6 to 59 fermions held together by gravity in two dimensions

N identical fermions move in the two-dimensional continuum at zero total momentum, with H = Σpᵢ²/2m + Σv(rᵢⱼ) over all pairs and v(r) = −1/r. Units are ħ = m = 1. They have four spin states. Bound the bottom E of the spectrum when these hold 2 + 2 + 1 + 1, 5 + 5 + 4 + 4, 6 + 6 + 5 + 5 or 15 + 15 + 15 + 14 particles.

Bounds are rounded outwards (lower ones down, upper ones up), with each boson energy in the summary rounded up. Gaps come from the printed numbers.

Pairs. At zero total momentum H is the sum over pairs of ap² + v with a = 2/N (Hall–Post), so an even pair is above that operator's lowest even level, and an odd pair above its lowest odd one (0 if there is none). Even pairs outnumber odd ones by at most Σ(column − row) over the Young diagram whose columns are the spin populations.
Stars. H is also half the sum, over each choice of a central particle, of the others moving independently around it in ap² + v with a = 1/(N − 1) (Lévy-Leblond). They must fill its levels by Pauli's rule. Let Fₙ be the sum of the lowest n states; labels such as 1p count the levels within a partial wave. A spin state with n particles then contributes [(N − n)Fₙ + nFₙ₋₁]/2.
Upper bounds come from determinants of oscillator orbitals, the lowest being exp(−r²/2s), filled in the order x, y, xx, xy, …. With Q quanta, their internal kinetic energy is (Q + (N − 1))/2s, and their potential energy is a sum of Talmi integrals Iₖ, the means of v in the densities r²ᵏ exp(−r²/2s). As v is concave in r², any tangent α + λr² lies above it, and that solvable problem bounds E from the same side (envelope theory).

N = 2 + 2 + 1 + 1. At a = 1/3 the even and odd levels are −3 and −1/3. The diagram gives 5, so at least 5 of the 15 pairs are odd, and E ≥ 10 × (−3) + 5 × (−1/3) ≥ −31.67. At a = 1/5 the lowest states are at or above −5 (1s) and −5/9 (2s), so E ≥ 4 F₂ + 7 F₁ = 4 × (−50/9) + 7 × (−5) ≥ −57.23. The determinant has Q = 2 and ⟨H⟩ = 3.5/s + (39/4)I₀ + (9/2)I₁ + (3/4)I₂. At s = 0.207, I₀, I₁, … ≈ −2.755, −1.377, −1.033, so ⟨H⟩ ≈ 16.91 − 33.83 and E ≤ −16.92. The tangent at r = 1.31 has α ≈ −1.145 and λ ≈ 0.2224, so E ≤ 15α + 7√(12λ) ≤ −5.73.

N = 5 + 5 + 4 + 4. At a = 1/9 the even and odd levels are −9 and −1. The diagram gives −7, so at least 80 of the 153 pairs are odd, and E ≥ 73 × (−9) + 80 × (−1) ≥ −737. At a = 1/17 the lowest states are at or above −17 (1s), −17/9 (2s, 1p ×2) and −17/25 (3s), so E ≥ 13 F₅ + 19 F₄ + 4 F₃ = 13 × (−1751/75) + 19 × (−68/3) + 4 × (−187/9) ≥ −818. The determinant has Q = 20 and ⟨H⟩ = 18.5/s + (1719/32)I₀ + (477/8)I₁ + (189/16)I₂ + (117/8)I₃ + (423/32)I₄. At s = 0.0943, I₀, I₁, … ≈ −4.081, −2.041, −1.531, −1.275, −1.116, so ⟨H⟩ ≈ 196 − 392 and E ≤ −196. The tangent at r = 1.05 has α ≈ −1.429 and λ ≈ 0.4319, so E ≤ 153α + 37√(36λ) ≤ −72.

N = 6 + 6 + 5 + 5. At a = 1/11 the even and odd levels are −11 and −11/9. The diagram gives −19, so at least 125 of the 231 pairs are odd, and E ≥ 106 × (−11) + 125 × (−11/9) ≥ −1319. At a = 1/21 the lowest states are at or above −21 (1s), −7/3 (2s, 1p ×2) and −21/25 (3s, 2p ×2), so E ≥ 16 F₆ + 23 F₅ + 5 F₄ = 16 × (−742/25) + 23 × (−721/25) + 5 × (−28) ≥ −1279. The determinant has Q = 28 and ⟨H⟩ = 24.5/s + (4649/64)I₀ + (1455/16)I₁ + (299/32)I₂ + (543/16)I₃ + (1545/64)I₄. At s = 0.0793, I₀, I₁, … ≈ −4.451, −2.225, −1.669, −1.391, −1.217, so ⟨H⟩ ≈ 309.0 − 617.8 and E ≤ −308. The tangent at r = 0.99 has α ≈ −1.515 and λ ≈ 0.5153, so E ≤ 231α + 49√(44λ) ≤ −116.

N = 15 + 15 + 15 + 14. At a = 2/59 the even and odd levels are −59/2 and −59/18. The diagram gives −319, so at least 1015 of the 1711 pairs are odd, and E ≥ 696 × (−59/2) + 1015 × (−59/18) ≥ −23859. At a = 1/58 the lowest states are at or above −58 (1s), −58/9 (2s, 1p ×2), −58/25 (3s, 2p ×2, 1d ×2) and −58/49 (4s, 3p ×2, 2d ×2, 1f ×2), so E ≥ 66 F₁₅ + 45 F₁₄ + 7 F₁₃ = 66 × (−70586/735) + 45 × (−69716/735) + 7 × (−68846/735) ≥ −11263. The determinant has Q = 156 and ⟨H⟩ ≈ 107/s − 1026/√s. At s = 0.0435, ⟨H⟩ ≈ 2460 − 4919 and E ≤ −2459. The tangent at r = 0.923 has α ≈ −1.625 and λ ≈ 0.6359, so E ≤ 1711α + 214√(118λ) ≤ −926.

Summary. The first bound puts every pair in the even level. The gap is between the best lower bound and the upper one, relative to the size of the lower bound.
N | no Pauli rule | parity | stars | upper bound | gap
2 + 2 + 1 + 1 | −45.00 | −31.67 | −57.23 | −16.92 | 47% (parity)
5 + 5 + 4 + 4 | −1377 | −737 | −818 | −196 | 73% (parity)
6 + 6 + 5 + 5 | −2541 | −1319 | −1279 | −308 | 76% (stars)
15 + 15 + 15 + 14 | −50475 | −23859 | −11263 | −2459 | 78% (stars)
Subtracting the energy of a Gaussian state of as many bosons proves that antisymmetry costs at least −31.67 + 35.34 = 3.67 for N = 6, −737 + 1081 = 344 for N = 18, −1279 + 1995 = 716 for N = 22 and −11263 + 39642 = 28379 for N = 59.